From DQG towards DQG+T1+T2, one inequality at a time: 2-azabutadiene (H₂CCHNCH₂), (6e, 6o)

The model geometry is C1, with these bond lengths in Å: C1–C2 1.33; C2–N 1.37; C3–N 1.25; C1–H1 1.07; C1–H2 1.08; C2–H3 1.08; C3–H4 1.08; C3–H5 1.09. Angles: N–C2–C1 125°, C3–N–C2 124°, H3–C2–C1 122°, H1–C1–C2 122°, H2–C1–C2 121°, H4–C3–N 118°, H5–C3–N 124°. Dihedrals: C3–N–C2–C1 52°, N–C2–C1–H1 172°, H2–C1–C2–N −4°, H4–C3–N–C2 −176°, H5–C3–N–C2 5°, H3–C2–C1–H1 0°. H is the Coulomb Hamiltonian of 6 electrons in the 6 natural orbitals of a singlet CASSCF/cc-pVDZ solution, with 12 inner orbitals kept full. This finite model is defined by its integrals in double precision, and its lower bounds say nothing about the continuum.

Orbitals (main atomic weights):
1: σ(C1–H2); H2 1s 44%, C1 2p 40%
2: π(C–C, C–N); C2 2p 32%, C1 2p 28%, N 2p 26%
3: π(C1–C2, C3–N); C3 2p 33%, N 2p 28%, C1 2p 25%
4: π*(C1–C2, C3–N); C3 2p 38%, C1 2p 24%, N 2p 23%
5: π*(C–C, C–N); C2 2p 35%, C1 2p 24%, N 2p 23%
6: σ*(C1–H2); H2 1s 53%, C1 2p 26%

The determinant Φ with occupations |222000⟩ lies at −170.9190 hartree. E is H's lowest singlet eigenvalue, in millihartree (mEh) from there, and −E will be called the correlation energy. Starting from the DQG lower bound, how much does each short violated inequality of type T1 or T2 buy?

Energy bounds are rounded outwards (lower ones down, upper ones up). The gaps and percentages that follow come from the printed numbers.

⟨H⟩ is linear in the one- and two-electron density matrices (the moments), so its minimum under conditions that every state obeys is a lower bound, here certified in interval arithmetic. The minimizing moments are called the optimum. With annihilators a, occupations n = a†a and their total N, ⟨B†B⟩ ≥ 0 for any linear combination B of monomials aa (D), a†a† (Q) or a†a (G). For aaa (T1) or a†aa (T2), the three-electron terms cancel in ⟨B†B + BB†⟩ ≥ 0. The moments are spin-invariant, and obey the sum rules ⟨X(N − 6)⟩ = ⟨XS_z⟩ = 0 for X = 1 or a†a.

Full CI (175 singlet functions) gives a state Ψ with the leading weights |222000⟩ 0.913, |211110⟩ 0.033, |220200⟩ 0.017, |202200⟩ 0.0084, |220020⟩ 0.0074, |022002⟩ 0.0072 and occupations 1.981, 1.930, 1.910, 0.093, 0.068, 0.018. Ψ proves E ≤ −77.5796 and is numerically exact, so a lower bound's gap to that is its own slack. DQG gives E ≥ −80.59, a gap of 3.9% of the correlation energy, and DQG+T1+T2 gives E ≥ −77.6225 (0.055%, in 1.7 s). Each step below finds a few monomials that expose a violation in the last optimum, imposes the condition on all their combinations (a small block of its matrix), and minimizes again. Progress is given as a share of the way from DQG to DQG+T1+T2. Moments are uncertified, and those of the DQG optimum include the occupations 1.980, 1.928, 1.907, 0.094, 0.071, 0.020.

Step 1. The optimum violates T1 on orbitals 2 [π(C–C, C–N)], 4 [π*(C1–C2, C3–N)] and 5 [π*(C–C, C–N)]. Take B₁ = a₅↓a₄↑a₂↑ and B₂ = a₅↑a₄↑a₂↓ (braces are anticommutators).
rounded mean of | Ψ | DQG
{B₁†, B₁} = n₂↑n₄↑n₅↓ + (1−n₂↑)(1−n₄↑)(1−n₅↓) = 1 − n₂↑ − n₄↑ − n₅↓ + n₂↑n₄↑ + n₂↑n₅↓ + n₄↑n₅↓ | 0.014 | 0.002
{B₂†, B₂} = n₂↓n₄↑n₅↑ + (1−n₂↓)(1−n₄↑)(1−n₅↑) | 0.001 | 0.000
{B₁†, B₂} = [n₄↑ + (1−n₄↑)]a†₂↑a†₅↓a₅↑a₂↓ = a†₂↑a†₅↓a₅↑a₂↓ | 0.003 | 0.006
In the last column B₂ has a mean square of about zero, which by Cauchy–Schwarz leaves no room for such a cross term. For B = B₁ − B₂, ⟨B†B + BB†⟩ = 0.002 + 0.000 − 2×0.006 = −0.010, against 0.009 in Ψ. Then E ≥ −80.37, up by 0.22, and 7.4% of the way.

Step 2. The optimum violates T1 on orbitals 2 [π(C–C, C–N)], 3 [π(C1–C2, C3–N)] and 5 [π*(C–C, C–N)]. Take B₁ = a₅↑a₃↑a₂↓ and B₂ = a₅↓a₃↑a₂↑.
rounded mean of | Ψ | after step 1
{B₁†, B₁} = n₂↓n₃↑n₅↑ + (1−n₂↓)(1−n₃↑)(1−n₅↑) = 1 − n₂↓ − n₃↑ − n₅↑ + n₂↓n₃↑ + n₂↓n₅↑ + n₃↑n₅↑ | 0.0139 | 0.0065
{B₂†, B₂} = n₂↑n₃↑n₅↓ + (1−n₂↑)(1−n₃↑)(1−n₅↓) | 0.0011 | −0.0006
{B₁†, B₂} = [n₃↑ + (1−n₃↑)]a†₂↓a†₅↑a₅↓a₂↑ = a†₂↓a†₅↑a₅↓a₂↑ | 0.0029 | 0.0045
The last column's −0.0006 for B₂ is already impossible, and the cross term makes it worse. For B = B₁ − 2B₂, ⟨B†B + BB†⟩ = 0.0065 − 4×0.0006 − 4×0.0045 = −0.0139, against 0.0067 in Ψ. Then E ≥ −80.26, up by 0.11, and 11% of the way.

Step 3. The optimum violates T2 on orbitals 2 [π(C–C, C–N)], 3 [π(C1–C2, C3–N)] and 4 [π*(C1–C2, C3–N)]. Take B₁ = a†₄↓a₄↑a₂↑ and B₂ = a†₃↓a₃↑a₂↑.
rounded mean of | Ψ | after step 2
{B₁†, B₁} = n₂↑n₄↑(1−n₄↓) + (1−n₂↑)(1−n₄↑)n₄↓ = n₄↓ + n₂↑n₄↑ − n₂↑n₄↓ − n₄↑n₄↓ | 0.0146 | 0.0079
{B₂†, B₂} = n₂↑n₃↑(1−n₃↓) + (1−n₂↑)(1−n₃↑)n₃↓ | 0.0014 | 0.0003
{B₁†, B₂} = [n₂↑ + (1−n₂↑)]a†₃↓a†₄↑a₄↓a₃↑ = a†₃↓a†₄↑a₄↓a₃↑ | 0.0027 | 0.0045
In the last column the cross term's size exceeds the Cauchy–Schwarz limit √(0.0079×0.0003) = 0.0015. For B = B₁ − 2B₂, ⟨B†B + BB†⟩ = 0.0079 + 4×0.0003 − 4×0.0045 = −0.0089, against 0.0094 in Ψ. Then E ≥ −80.23, up by 0.03, and 12% of the way.

Step 4. The optimum violates T2 on orbitals 1 [σ(C1–H2)], 3 [π(C1–C2, C3–N)], 4 [π*(C1–C2, C3–N)] and 6 [σ*(C1–H2)]. Take B₁ = a†₆↓a₆↑a₄↑ and B₂ = a†₃↓a₆↑a₁↑.
rounded mean of | Ψ | after step 3
{B₁†, B₁} = n₄↑n₆↑(1−n₆↓) + (1−n₄↑)(1−n₆↑)n₆↓ = n₆↓ + n₄↑n₆↑ − n₄↑n₆↓ − n₆↑n₆↓ | 0.0007 | −0.0001
{B₂†, B₂} = n₁↑(1−n₃↓)n₆↑ + (1−n₁↑)n₃↓(1−n₆↑) | 0.0004 | −0.0002
{B₁†, B₂} = [n₆↑ + (1−n₆↑)]a†₃↓a†₄↑a₆↓a₁↑ = a†₃↓a†₄↑a₆↓a₁↑ | −0.0001 | −0.0007
The last column's −0.0002 for B₂ is already impossible, and the cross term makes it worse. For B = B₁ + B₂, ⟨B†B + BB†⟩ = −0.0001 − 0.0002 − 2×0.0007 = −0.0017, against 0.0009 in Ψ. Then E ≥ −80.22, up by 0.01, and 12% of the way.

Step 5. The optimum violates T2 on orbitals 1 [σ(C1–H2)], 4 [π*(C1–C2, C3–N)] and 6 [σ*(C1–H2)]. Take B₁ = a†₄↑a₆↑a₁↑ and B₂ = a†₄↓a₆↑a₁↓.
rounded mean of | Ψ | after step 4
{B₁†, B₁} = n₁↑(1−n₄↑)n₆↑ + (1−n₁↑)n₄↑(1−n₆↑) = n₄↑ − n₁↑n₄↑ + n₁↑n₆↑ − n₄↑n₆↑ | 0.0006 | 0.0000
{B₂†, B₂} = n₁↓(1−n₄↓)n₆↑ + (1−n₁↓)n₄↓(1−n₆↑) | 0.0006 | −0.0002
{B₁†, B₂} = −[n₆↑ + (1−n₆↑)]a†₁↑a†₄↓a₄↑a₁↓ = −a†₁↑a†₄↓a₄↑a₁↓ | −0.0002 | −0.0008
The last column's −0.0002 for B₂ is already impossible, and the cross term makes it worse. For B = B₁ + B₂, ⟨B†B + BB†⟩ = 0.0000 − 0.0002 − 2×0.0008 = −0.0018, against 0.0008 in Ψ. Then E ≥ −80.20, up by 0.02, and 13% of the way.

Step 6. The optimum violates T2 on orbitals 1 [σ(C1–H2)], 2 [π(C–C, C–N)], 5 [π*(C–C, C–N)] and 6 [σ*(C1–H2)]. Take B₁ = a†₂↑a₆↑a₁↑ and B₂ = a†₁↓a₅↓a₁↑.
rounded mean of | Ψ | after step 5
{B₁†, B₁} = n₁↑(1−n₂↑)n₆↑ + (1−n₁↑)n₂↑(1−n₆↑) = n₂↑ − n₁↑n₂↑ + n₁↑n₆↑ − n₂↑n₆↑ | 0.0007 | −0.0002
{B₂†, B₂} = n₁↑(1−n₁↓)n₅↓ + (1−n₁↑)n₁↓(1−n₅↓) | 0.0011 | −0.0003
{B₁†, B₂} = −[n₁↑ + (1−n₁↑)]a†₁↓a†₆↑a₅↓a₂↑ = −a†₁↓a†₆↑a₅↓a₂↑ | −0.0001 | −0.0008
The last column's −0.0003 for B₂ is already impossible, and the cross term makes it worse. For B = B₁ + B₂, ⟨B†B + BB†⟩ = −0.0002 − 0.0003 − 2×0.0008 = −0.0021, against 0.0016 in Ψ. Then E ≥ −80.15, up by 0.05, and 15% of the way.

Step 7. The optimum violates T2 on orbitals 1 [σ(C1–H2)], 3 [π(C1–C2, C3–N)] and 6 [σ*(C1–H2)]. Take B₁ = a†₃↑a₆↑a₁↑ and B₂ = a†₃↓a₆↓a₁↑.
rounded mean of | Ψ | after step 6
{B₁†, B₁} = n₁↑(1−n₃↑)n₆↑ + (1−n₁↑)n₃↑(1−n₆↑) = n₃↑ − n₁↑n₃↑ + n₁↑n₆↑ − n₃↑n₆↑ | 0.0007 | 0.0001
{B₂†, B₂} = n₁↑(1−n₃↓)n₆↓ + (1−n₁↑)n₃↓(1−n₆↓) | 0.0007 | −0.0003
{B₁†, B₂} = −[n₁↑ + (1−n₁↑)]a†₃↓a†₆↑a₆↓a₃↑ = −a†₃↓a†₆↑a₆↓a₃↑ | −0.0002 | −0.0011
The last column's −0.0003 for B₂ is already impossible, and the cross term makes it worse. For B = B₁ + B₂, ⟨B†B + BB†⟩ = 0.0001 − 0.0003 − 2×0.0011 = −0.0024, against 0.0010 in Ψ. Then E ≥ −80.13, up by 0.02, and 16% of the way.

Step 8. The optimum violates T2 on orbitals 1 [σ(C1–H2)], 5 [π*(C–C, C–N)] and 6 [σ*(C1–H2)]. Take B₁ = a†₅↑a₆↑a₁↑ and B₂ = a†₅↓a₆↑a₁↓.
rounded mean of | Ψ | after step 7
{B₁†, B₁} = n₁↑(1−n₅↑)n₆↑ + (1−n₁↑)n₅↑(1−n₆↑) = n₅↑ − n₁↑n₅↑ + n₁↑n₆↑ − n₅↑n₆↑ | 0.0007 | −0.0001
{B₂†, B₂} = n₁↓(1−n₅↓)n₆↑ + (1−n₁↓)n₅↓(1−n₆↑) | 0.0007 | −0.0002
{B₁†, B₂} = −[n₆↑ + (1−n₆↑)]a†₁↑a†₅↓a₅↑a₁↓ = −a†₁↑a†₅↓a₅↑a₁↓ | −0.0001 | −0.0006
The last column's −0.0002 for B₂ is already impossible, and the cross term makes it worse. For B = B₁ + B₂, ⟨B†B + BB†⟩ = −0.0001 − 0.0002 − 2×0.0006 = −0.0015, against 0.0012 in Ψ. Then E ≥ −80.11, up by 0.02, and 16% of the way.

Some later steps, taken in the same way:
step | type | the block's lowest eigenvalue | E ≥ | of the way | gap over −E
10 | T2 | −0.00059 | −80.01 | 20% | 3.1%
15 | T1 | −0.00065 | −79.86 | 25% | 2.9%
20 | T1 | −0.00026 | −79.78 | 27% | 2.8%
30 | T1 | −0.00077 | −79.56 | 35% | 2.6%
40 | T1 | −0.00041 | −79.46 | 38% | 2.4%

At step 10, withdrawing the block of step 1, 2, 3, 4, 5, 6, 7 or 8 would cost 0.11, 0.05, 0.02, 0.05, 0.05, 0.02, 0.02 or 0.02 mEh. After step 40, the whole matrices still have an eigenvalue of −0.0029 in T1 and −0.0043 in T2.